A waveguide of width 5 with two bulges

x | 0 | 2 | 6 | 10 | 14 | 20
ceiling | 5 | 9 | 6 | 7 | 4 | 2
floor | 0 | 1 | 0 | −2 | −2 | −3

Two hard walls run straight between these heights, and level beyond them. Bound the eigenvalues λₙ of −∇² below the continuum.

Bounds are rounded outwards (lower ones down, upper ones up), and all levels with the potential V are rounded down. Gaps and percentages come from the printed numbers.

The continuum's edge is π²/25 = 0.3947842. A cross-section of width w costs at least V = π²/w², so the lowest level of −f″ + Vf is a lower bound. Trial states f(x) times the local transverse ground state instead see W = V + (π²(a² + ab + b²)/3 + (a − b)²/4)/w², where a and b are the floor's and ceiling's slopes. So every level of −f″ + Wf is an upper bound (Born–Huang).

x | w | a, b | Ww²
0 to 2 | 5 to 8 | 1/2, 2 | 11π²/4 + 9/16 = 27.70
2 to 6 | 8 to 6 | −1/4, −3/4 | 61π²/48 + 1/16 = 12.61
6 to 10 | 6 to 9 | −1/2, 1/4 | 17π²/16 + 9/64 = 10.63
10 to 14 | 9 to 6 | 0, −3/4 | 19π²/16 + 9/64 = 11.86
14 to 20 | 6 to 5 | −1/6, −1/3 | 115π²/108 + 1/144 = 10.52

At the energy edge − κ², the solution that decays on the left starts with f′/f = κ. By Sturm, a level lies lower exactly if f has a node or ends with f′/f < −κ. In unit steps, integrate with each step's least V at κ = 0.45, and with its largest W at κ = 0.36. The integration carries unrounded values.

to x | w there | least V | f′/f | largest W | f′/f
1 | 13/2 | 0.234 | 0.340 | 1.108 | 0.799
2 | 8 | 0.154 | 0.224 | 0.656 | 0.670
3 | 15/2 | 0.154 | 0.151 | 0.224 | 0.374
4 | 7 | 0.175 | 0.117 | 0.257 | 0.266
5 | 13/2 | 0.201 | 0.113 | 0.298 | 0.237
6 | 6 | 0.234 | 0.138 | 0.350 | 0.260
7 | 27/4 | 0.217 | 0.143 | 0.295 | 0.230
8 | 15/2 | 0.175 | 0.110 | 0.233 | 0.161
9 | 33/4 | 0.145 | 0.056 | 0.189 | 0.071
10 | 9 | 0.122 | −0.016 | 0.156 | −0.040
11 | 33/4 | 0.122 | −0.089 | 0.174 | −0.139
12 | 15/2 | 0.145 | −0.151 | 0.211 | −0.227
13 | 27/4 | 0.175 | −0.198 | 0.260 | −0.299
14 | 6 | 0.217 | −0.216 | 0.329 | −0.334
15 | 35/6 | 0.274 | −0.172 | 0.309 | −0.434
16 | 17/3 | 0.290 | −0.093 | 0.327 | −0.650
17 | 11/2 | 0.307 | 0.019 | 0.348 | −1.551
18 | 16/3 | 0.326 | 0.145 | 0.370 | node
19 | 31/6 | 0.347 | 0.257 | 0.394 | –
20 | 5 | 0.370 | 0.341 | 0.421 | –

The first ends above −0.45 with no node, so no level is below 0.1922. The second has a node, so λ₁ ≤ 0.2652. These and finer steps give these levels, where with V only the first is a bound:

step | levels with V | with W
1 | 0.1958, 0.2770, 0.3706 | 0.2627, 0.38635
1/4 | 0.2075, 0.2905, 0.3795 | 0.2468, 0.3718
1/32 | 0.2111, 0.2949, 0.3820 | 0.2425, 0.3671

Cutting off a lead 1.5 widths down with a Robin wall of coefficient κ leaves a tail that costs at least its threshold minus κ². So λₙ is at least the smaller of that and the cut region's n-th level, which finite elements bound by Lehmann–Goerisch. The same functions, with tails that decay at the rate κ, give upper bounds. Binding is the edge minus the upper bound.

n | κ | lower | upper | binding/edge | gap/binding
1 | 0.4003 | 0.234494 | 0.234496 | 40.6% | 0.0012%
2 | 0.2404 | 0.336968 | 0.336973 | 14.6% | 0.0086%

Neumann cuts at x = −2.5 and 22.5 leave level 3 at or above 0.3951, so exactly two levels lie below the edge. Of the binding energies of the first two, in steps of 1/32, V gives 115% and 173%, and W gives 95% and 48%. The stepped V also has one spurious level.